Lower bounds from spin-reflection positivity for an acyclic C₁₁H₁₃ radical in the Pariser–Parr–Pople model

The molecule is C₁₁H₁₃, with the SMILES [CH2]C(=C)C(C=C)=CC=CC=C. Its 11 carbons, numbered in that order, have one π orbital each, and the 10 bonds are 1–2–3, 4–5–6, 7–8–9–10–11, 2–4 and 4–7. The Hamiltonian is H = −t Σ hᵢⱼ + U Σ nᵢ↑nᵢ↓ + Σ Vᵢⱼ(nᵢ − 1)(nⱼ − 1), where hᵢⱼ = Σσ (c†ᵢσ cⱼσ + h.c.) hops along a bond. Here t = 2.4 eV and U = 8 eV. The geometry is idealized as flat, with bonds of 1.4 Å and 120° angles; 1–2–4–7, 7–4–5–6, 2–4–7–8, 4–7–8–9, 7–8–9–10 and 8–9–10–11 are trans. The last sum has each pair of atoms once. At r Å apart, Vᵢⱼ is the screened form U/(2√(1 + 0.6117r²)) rounded to 0.01 eV, which at the shortest distances gives 2.70 eV at 1.40 Å, 1.87 eV at 2.42 Å and 1.66 eV at 2.80 Å.

E(M) is the lowest energy of this finite lattice model with 11 π electrons and Sᶻ = M, that is, with total spin at least M. We certify these energies and the spin gap.

Bounds are rounded outwards (lower ones down, upper ones up), unless marked ≈. Differences and percentages come from the printed numbers.

Atoms 1, 3, 4, 6, 8 and 10 form one sublattice, against five in the other, and we start from half the difference, M = 1/2. Exchange particles and holes for the down spins, with a sign on one sublattice. A state becomes a 462×462 matrix W, indexed by the occupations a of six up electrons and b of six down holes. H acts as L(W) = TW + WT + D∘W, where T is the spinless hopping, ∘ multiplies entries, and D(a, b) = ½Σᵢⱼ Vᵢⱼ(aᵢ − bᵢ)(aⱼ − bⱼ) with Vᵢᵢ = 8 eV. Moving one electron from atom 1 to 2 costs D = 8 − 2.7 = 5.3 eV. The matrix V has no eigenvalue below 4.64 eV, so the cross term −a·Vb is minus a Gram matrix.

Replacing a Hermitian W by |W| can't raise that term and changes no other, so some lowest state has W₀ ⪰ 0 (Lieb). If W ≻ 0 and L(W) ⪰ eW, then E(1/2) tr(W₀W) = tr(W₀L(W)) ≥ e tr(W₀W). This matrix form of Barta's bound needs only 462×462 factorizations for 213,444 amplitudes. The Hückel levels are ±5.112, ±4.051, ±2.950, ±2.400, ±0.768 and 0 eV. W = 1 has L(W) = 2T, so the lowest six give e ≈ 2×(−15.281) = −30.562 eV. The best determinant found gives −17.19085 eV and a converged Lanczos vector −19.08698 eV. Errors below are measured from the latter, as shares of the correlation energy between the two, 1.89613 eV.

The matrix exp(−βT) is a projected spin-density-wave state, and multiplying its entries by exp(−gD), a Jastrow factor, keeps it positive (β and g are in 1/eV). With tr W² = 1 and δ = 10⁻⁷ added to the diagonal, the largest e and the Rayleigh quotient bracket E(1/2) (a dash is below −100):

β | g = 0 | g = 0.02 | g = 0.05 | g = 0.07 | g = 0.1
0.2 | [−21.5, −15.4] | [−22.0, −14.8] | [−22.8, −13.7] | [−23.3, −12.9] | [−24.0, −11.6]
0.4 | [–, −17.6] | [−52, −17.8] | [−20.4, −17.8] | [−20.6, −17.5] | [−21.3, −16.6]
0.5 | [–, −17.4] | [−81, −18.0] | [−25.1, −18.34] | [−20.03, −18.24] | [−20.7, −17.6]
1 | [–, −16.6] | [–, −17.5] | [−50, −18.42] | [−36, −18.71] | [−27.7, −18.69]
2 | [–, −16.1] | [–, −17.1] | [−86, −18.18] | [−66, −18.56] | [−50, −18.67]
5 | [–, −16.0] | [–, −17.0] | [–, −18.0] | [–, −18.47] | [−99, −18.60]

The best lower bound here, at β = 0.5 and g = 0.07, errs by 50%, and the best upper bound, at β = 1 and g = 0.07, by 20%. The latter state's own lower bound is worse than that of W = 1. Lanczos vectors grown from W = 1 needn't be positive, so δ is tuned for their lower bounds.

steps | least eigenvalue of W | δ | E(1/2) ≥ | error | E(1/2) ≤ | error
4 | −0.03 | 0.1 | −23.72 | 244% | −15.738 | 177%
8 | −0.009 | 0.1 | −21.08 | 105% | −18.619 | 25%
12 | −0.003 | 0.03 | −23.35 | 225% | −18.963 | 6.5%
16 | −0.004 | 0.1 | −24.72 | 297% | −19.062 | 1.3%
24 | −2×10⁻⁴ | 0.001 | −20.62 | 81% | −19.08634 | 0.034%
32 | −6×10⁻⁵ | 3×10⁻⁴ | −20.17 | 57% | −19.08696 | 0.0011%

After 101 Lanczos steps, W's eigenvalues begin 0.842, 0.305, 0.210, 0.190 and 0.165, and four of the 462 are below 10⁻⁷. With δ = 10⁻⁹ it proves −19.08699 ≤ E(1/2) ≤ −19.08698 eV, in 2.7 s. Other sectors go the same way.

M | size of W | free electrons | E(M) ≥ | E(M) ≤ | E(M) − E(M − 1)
1/2 | 462 | −30.562 | −19.0870 | −19.0869 | –
3/2 | 330 | −29.026 | −18.1809 | −18.1808 | [0.9060, 0.9062]
5/2 | 165 | −24.226 | −15.0187 | −15.0186 | [3.1621, 3.1623]
7/2 | 55 | −18.326 | −11.3753 | −11.3751 | [3.6433, 3.6436]
9/2 | 11 | −10.224 | −6.4067 | −6.4066 | [4.9684, 4.9687]
11/2 | 1 | 0.000 | 0.0000 | 0.0000 | [6.4066, 6.4067]

So the ground state is a doublet, and the lowest state of higher spin is 0.9060 to 0.9062 eV above it, against 1.536 eV for free electrons.